Ground-state bootstrap of a ring of double wells with one diagonal

On the whole of ℝ⁴, with ħ = 1, H = ½(p_x² + p_y² + p_z² + p_w²) + V and
  V = −(x² + y² + z² + w²) + 0.5(x⁴ + y⁴ + z⁴ + w⁴) + (x²w² + x²y² + x²z² + y²z² + z²w²) − 0.25x.
Bound the ground energy E₀ on both sides.

Bounds, including derived ones, are rounded outwards (lower ones down, upper ones up). Widths and growth factors come from the printed numbers, and keep two significant digits.

Expanded, V = 0.5x⁴ + x²y² + x²z² + x²w² + 0.5y⁴ + y²z² + 0.5z⁴ + z²w² + 0.5w⁴ − x² − y² − z² − w² − 0.25x. The ground state is invariant under w → −w, z → −z, y → −y and (y, w) → (w, y). The partial derivatives of V are
  V_x = 2x³ + 2xy² + 2xz² + 2xw² − 2x − 0.25
  V_y = 2x²y + 2y³ + 2yz² − 2y
  V_z = 2x²z + 2y²z + 2z³ + 2zw² − 2z
  V_w = 2x²w + 2z²w + 2w³ − 2w
Stationarity, ⟨[H, O]⟩ = 0, gives
  O = xp_x: ⟨p_x²⟩ = 2⟨x⁴⟩ + 2⟨x²y²⟩ + 2⟨x²z²⟩ + 2⟨x²w²⟩ − 2⟨x²⟩ − 0.25⟨x⟩
  O = yp_y: ⟨p_y²⟩ = 2⟨x²y²⟩ + 2⟨y⁴⟩ + 2⟨y²z²⟩ − 2⟨y²⟩
  O = zp_z: ⟨p_z²⟩ = 2⟨x²z²⟩ + 2⟨y²z²⟩ + 2⟨z⁴⟩ + 2⟨z²w²⟩ − 2⟨z²⟩
  O = p_x: 2⟨x³⟩ + 2⟨xy²⟩ + 2⟨xz²⟩ + 2⟨xw²⟩ − 2⟨x⟩ − 0.25 = 0
So E₀ = ⟨ε⟩, with ε = 1.5x⁴ + 3x²y² + 3x²z² + 3x²w² + 1.5y⁴ + 3y²z² + 1.5z⁴ + 3z²w² + 1.5w⁴ − 2x² − 2y² − 2z² − 2w² − 0.375x.

Every state has ⟨O†O⟩ ≥ 0, and the ground state also has ⟨O†[H, O]⟩ ≥ 0, as O cannot lower its energy. For O = ∂_x + W, with a polynomial W, these are ⟨P⟩ ≥ 0 and ⟨N⟩ ≥ 0, where
  P = xV_x + W² − W_x, N = ½V_xx − 2WV_x + 0.5|∇W|², and likewise in the other variables.

From below:
  O = ∂_x − 0.3 + 1.2x + 0.1x² + 0.1y² + 0.1z² + 0.1w²: P₁ = 2.01x⁴ + 2.02x²y² + 2.02x²z² + 2.02x²w² + 0.01y⁴ + 0.02y²z² + 0.02y²w² + 0.01z⁴ + 0.02z²w² + 0.01w⁴ + 0.24x³ + 0.24xy² + 0.24xz² + 0.24xw² − 0.62x² − 0.06y² − 0.06z² − 0.06w² − 1.17x − 1.11
  O = ∂_y + 0.7y + 0.1xy: P₂ = 2.01x²y² + 2y⁴ + 2y²z² + 0.14xy² − 1.51y² − 0.1x − 0.7
  O = ∂_z + 1.3z: P₃ = 2x²z² + 2y²z² + 2z⁴ + 2z²w² − 0.31z² − 1.3
  O = ∂_w + 0.7w + 0.1xw: P₄ = 2.01x²w² + 2z²w² + 2w⁴ + 0.14xw² − 1.51w² − 0.1x − 0.7
  ε − 0.5P₁ − 0.5P₂ − 0.5P₃ − 0.5P₄ = 0.495x⁴ + 0.985x²y² + 0.99x²z² + 0.985x²w² + 0.495y⁴ + 0.99y²z² − 0.01y²w² + 0.495z⁴ + 0.99z²w² + 0.495w⁴ − 0.12x³ − 0.19xy² − 0.12xz² − 0.19xw² − 1.69x² − 1.215y² − 1.815z² − 1.215w² + 0.31x + 1.905
This equals 0.2 + 0.345x²y² + 0.35y²z² + 0.345x²w² + 0.35z²w² + vᵀGv, where the positive pivots of G's Gaussian elimination show that it is a sum of squares:
  v = (w², y², x² + z², x, 1), G = [0.495, −0.005, 0.32, −0.095, −0.6075; −0.005, 0.495, 0.32, −0.095, −0.6075; 0.32, 0.32, 0.495, −0.06, −0.9075; −0.095, −0.095, −0.06, 0.125, 0.155; −0.6075, −0.6075, −0.9075, 0.155, 1.705], pivots ≈ 0.50, 0.49, 0.077, 0.035, 0.024
Hence E₀ ≥ 0.2.

From above:
  O = ∂_x + 2.4x − 0.1z²: N₅ = 0.4x³z² + 0.4xy²z² + 0.4xz⁴ + 0.4xz²w² − 9.6x⁴ − 9.6x²y² − 9.6x²z² − 9.6x²w² − 0.4xz² + 12.6x² + y² + 0.97z² + w² + 1.2x + 1.88
  O = ∂_y + 2.4y: N₆ = −9.6x²y² − 9.6y⁴ − 9.6y²z² + x² + 12.6y² + z² + 1.88
  O = ∂_z + 2.3z + 0.1xz: N₇ = −0.4x³z² − 0.4xy²z² − 0.4xz⁴ − 0.4xz²w² − 9.2x²z² − 9.2y²z² − 9.2z⁴ − 9.2z²w² + 0.4xz² + 1.005x² + y² + 12.205z² + w² + 0.23x + 1.645
  O = ∂_w + 2.4w: N₈ = −9.6x²w² − 9.6z²w² − 9.6w⁴ + x² + z² + 12.6w² + 1.88
  −ε − 0.18N₅ − 0.18N₆ − 0.18N₇ − 0.18N₈ − 0.04V_x = 0.228x⁴ + 0.456x²y² + 0.384x²z² + 0.456x²w² + 0.228y⁴ + 0.384y²z² + 0.156z⁴ + 0.384z²w² + 0.228w⁴ − 0.08x³ − 0.08xy² − 0.08xz² − 0.08xw² − 0.8089x² − 0.628y² − 0.7315z² − 0.628w² + 0.1976x − 1.3013
This equals −2.2 + 0.15x²y² + 0.024x²z² + 0.12y²z² + 0.15x²w² + 0.12z²w² + vᵀGv:
  v = (w², z², y², x², x, 1), G = [0.228, 0.132, 0, 0.153, −0.04, −0.314; 0.132, 0.156, 0.132, 0.18, −0.04, −0.36575; 0, 0.132, 0.228, 0.153, −0.04, −0.314; 0.153, 0.18, 0.153, 0.228, −0.04, −0.43; −0.04, −0.04, −0.04, −0.04, 0.0511, 0.0988; −0.314, −0.36575, −0.314, −0.43, 0.0988, 0.8987], pivots ≈ 0.23, 0.080, 0.0090, 0.020, 0.021, 0.029
Hence E₀ ≤ 2.2.

Give weight 1 to x, y, z and w and weight 2 to each momentum. Both conditions, for all O up to a total weight, and stationarity, for products of two such O, form a semidefinite program in the moments. Its least and greatest ⟨H⟩ bound E₀, and its duals are checked exactly. The width between the bounds is relative to the zero-point energy, E₀ − min V ≈ 2.28.

constraints | free moments | lower | upper | width | seconds
⟨V⟩ with position moments only | 14 | −1.0158 | none | — | 0.04
weight 2, without ⟨O†[H, O]⟩ ≥ 0 | 13 | 0.37 | none | — | 0.07
weight 2 (19 operators) | 17 | 0.37 | 2.12 | 0.77 | 0.08
weight 3 (55 operators) | 51 | 1.246 | 1.44 | 0.085 | 0.3
weight 4 (140 operators) | 115 | 1.26043 | 1.2647 | 0.0019 | 2
weight 5 (316 operators) | 256 | 1.2605703 | 1.2605801 | 4.3×10⁻⁶ | 44

Trial states give E₀ ≤ 1.299 (Hartree product) and E₀ ≤ 1.2605714 (15 oscillator states a variable). The bootstrap's upper bound passes the first at weight 4.

With constraints left out at weight 4, each bound's distance from the opposite end of the best interval, [1.2605703, 1.2605714], grows by the factor in brackets:

restriction | lower | upper
momenta appear in no product | 1.227 (×240) | 2.00 (×180)
no O above weight 2 mixes variables | 0.98 (×2000) | 1.76 (×120)
⟨O†O⟩ only to weight 3 | 1.250 (×75) | 1.320 (×14)
no O of weight 4 acts on y or w | 1.2505 (×71) | 1.41 (×36)
no O of weight 4 acts on z | 1.2570 (×25) | 1.326 (×16)

The same constraints bound other means. The further columns are uncertified.

mean of | certified at weight 4 | a loose optimum at weight 2, without ⟨O†[H, O]⟩ ≥ 0 | Hartree product state
x | [0.1237, 0.1254] | 0.063 | 0.12
x² | [0.3630, 0.3651] | 0.40 | 0.35
y² | [0.4176, 0.4217] | 0.69 | 0.41
z² | [0.3499, 0.3516] | 0.40 | 0.34
x²y² | [0.1357, 0.1373] | 0.0028 | 0.14
z²w² | [0.1314, 0.1329] | 0 within 10⁻⁴ | 0.14
y²w² | [0.1775, 0.1836] | 0.87 | 0.17
x⁴ | [0.3617, 0.3649] | 0.54 | 0.33
p_x² | [0.7468, 0.7490] | 0.63 | 0.75

The covariance of x² and y² is in [−0.0183, −0.0142], so they are anticorrelated. O = y − 0.02xy − 0.06x²y − 0.07y³ − 0.06yz² has zero mean, ⟨O[H, O]⟩ ≤ 0.3848 and ⟨O²⟩ ≥ 0.3261, so E₁ − E₀ ≤ 1.181 (diagonalization gives 1.166). The harmonic approximation min V + ½Σω, with min V ≈ −1.016 and ω ≈ 1.34, 1.40, 1.98, 2.04, gives 2.364, which is provably too high.